Lowest energy at 2 flux quanta per cell in a hexagonal lattice with plane group p3

A spinless charge in the infinite plane has H = (−i∇ − A)² + V, with

V = 0.1 C₁ + 0.1 C₂
C₁ = sin(2x − y) − sin(x − 2y) − sin(x + y)
C₂ = sin 2x − sin 2y − sin(2x − 2y)

The coordinates are the phases bᵢ·r of the cell's reciprocal basis, so ∇² = ∂x² + ∂x∂y + ∂y², with energies in units of ħ²b₁²/2m. Reciprocal vectors G = (h, j) have integer entries, and |G|² = h² + hj + j². Lengths are in units of 1/b₁. The field B = curl A is uniform, and B times the cell's area is 2π × 2. Bound the bottom E₀ of the spectrum.

Bounds are rounded outwards (lower ones down, upper ones up) unless marked ≈, and the factors exp(−X/2) and √(1 − exp(−X)) below are rounded up. Percentages come from the printed numbers.

The cell's area is 4π²/√0.75, so B ≈ 0.275664, and without V the Landau levels are (2n + 1)B. Term by term V ≥ −(0.1×3 + 0.1×3) = −0.6, and subdividing the cell proves V ≥ v = −0.362. Hence E₀ ≥ B + v ≥ −0.0864. By the diamagnetic inequality, E₀ is also at least its value with no field, which plane waves put above −0.0088. To mix the two, let K = (−i∇ − A)² ≥ B and write H = 0.8K + (0.2K + V). The bracket is at least the bottom of −0.2∇² + V, which plane waves put above −0.0430. So E₀ ≥ 0.8B − 0.0430 ≥ 0.1775, better than either.

Let P project on the lowest Landau level. It turns a wave exp(iG·r) into exp(−X/2) times a unitary, with X = |G|²/2B. These are the waves of V and V²:

wave | G² | sum of coefficients' sizes ≤ | X | exp(−X/2) ≤
C₁ | 3 | 3 | 5.44 | 0.066
C₂ | 4 | 3 | 7.26 | 0.027
C₃ = cos(2x − y) + cos(x − 2y) + cos(x + y) | 3 | 3 | 5.44 | 0.066
C₄ = cos 2x + cos 2y + cos(2x − 2y) | 4 | 3 | 7.26 | 0.027
C₅ = cos(3x − y) + cos(2x − 3y) + cos(x + 2y) | 7 | 3 | 12.7 | 0.002
C₆ = cos(3x − 2y) + cos(2x + y) + cos(x − 3y) | 7 | 3 | 12.7 | 0.002
C₇ = cos 3x + cos 3y + cos(3x − 3y) | 9 | 3 | 16.3 | 0.001
C₈ = cos(4x − 2y) + cos(2x − 4y) + cos(2x + 2y) | 12 | 3 | 21.8 | 0.001
C₉ = cos(4x − y) + cos(3x − 4y) + cos(x + 3y) | 13 | 3 | 23.6 | 0.001
C₁₀ = cos(4x − 3y) + cos(3x + y) + cos(x − 4y) | 13 | 3 | 23.6 | 0.001
C₁₁ = cos 4x + cos 4y + cos(4x − 4y) | 16 | 3 | 29.0 | 0.001

So ‖PVP‖ ≤ 0.3×0.066 + 0.3×0.027 = 0.0279. Each wave leaks out of the level with amplitude √(1 − exp(−X)), so the squared coupling to higher levels is at most (0.3×0.998 + 0.3×1)² ≤ 0.3593. It's also at most ‖PV²P‖, and
V² = 0.03 − 0.01 C₃ − 0.01 C₄ − 0.01 C₅ + 0.01 C₆ + 0.01 C₇ + 0.005 C₈ − 0.01 C₉ + 0.01 C₁₀ − 0.005 C₁₁
makes that at most 0.03 + 0.03×0.066 + 0.03×0.027 + 0.03×0.002 + 0.03×0.002 + 0.03×0.001 + 0.015×0.001 + 0.03×0.001 + 0.03×0.001 + 0.015×0.001 ≤ 0.0331. The two blocks of H are at least B − 0.0279 ≥ 0.24776 and 3B + v ≥ 0.46499. The 2×2 matrix with that diagonal and squared coupling 0.0331 gives E₀ ≥ 0.1444, which is no improvement. From above, the level's Gaussian state damps each wave by exp(−X). Centred at (0, 2/3)π, where C₁ ≈ −2.60 and C₂ ≈ 0, it gives E₀ ≤ 0.2746.

The unitaries for (1, 0) and (0, 1) commute up to exp(±2πi × 1/2), so they reduce to 2×2 clock and shift matrices, times phases exp(iθ₁) and exp(iθ₂). Now let P keep N levels. At each θ, Ritz's method gives an upper bound. Any E < (2N + 1)B + v is a lower one if no eigenvalue falls below it on subtracting [PV²P − (PVP)²]/[(2N + 1)B + v − E] (Schur). The best state's energy is stationary in θ, so a grid of half-spacing δ misses it by at most ½Σ|V(G)|(|h| + |j|)²δ² ≈ 2.30δ², an allowance that the lower bounds include.

N | (2N + 1)B + v | E₀ ≥ | E₀ ≤ | width/(B − E₀) | allowance for θ | time
1 | 0.46 | 0.1607 | 0.2633 | 454% | 0.0019 | 2.2 s
2 | 1.02 | 0.2231 | 0.2628 | 176% | 0.0019 | 2.2 s
4 | 2.12 | 0.2446 | 0.2606 | 71% | 0.0019 | 2.1 s
8 | 4.32 | 0.2505 | 0.2547 | 19% | 0.0019 | 2.5 s
32 | 17.56 | 0.2510 | 0.2530 | 8.8% | 0.0019 | 8.7 s

So 0.2510 ≤ E₀ ≤ 0.2530, and the lattice lowers the energy by between 0.0226 and 0.0247. The table's percentages take B − E₀ as 0.0226. At other fields:

flux quanta | B | E₀ | B − E₀
0 | 0 | [−0.0088, −0.0087] | [0.0087, 0.0088]
1 | 0.13783 | [0.1192, 0.1273] | [0.0105, 0.0187]
2 | 0.275664 | [0.2510, 0.2530] | [0.0226, 0.0247]
4 | 0.55133 | [0.4790, 0.4791] | [0.0722, 0.0724]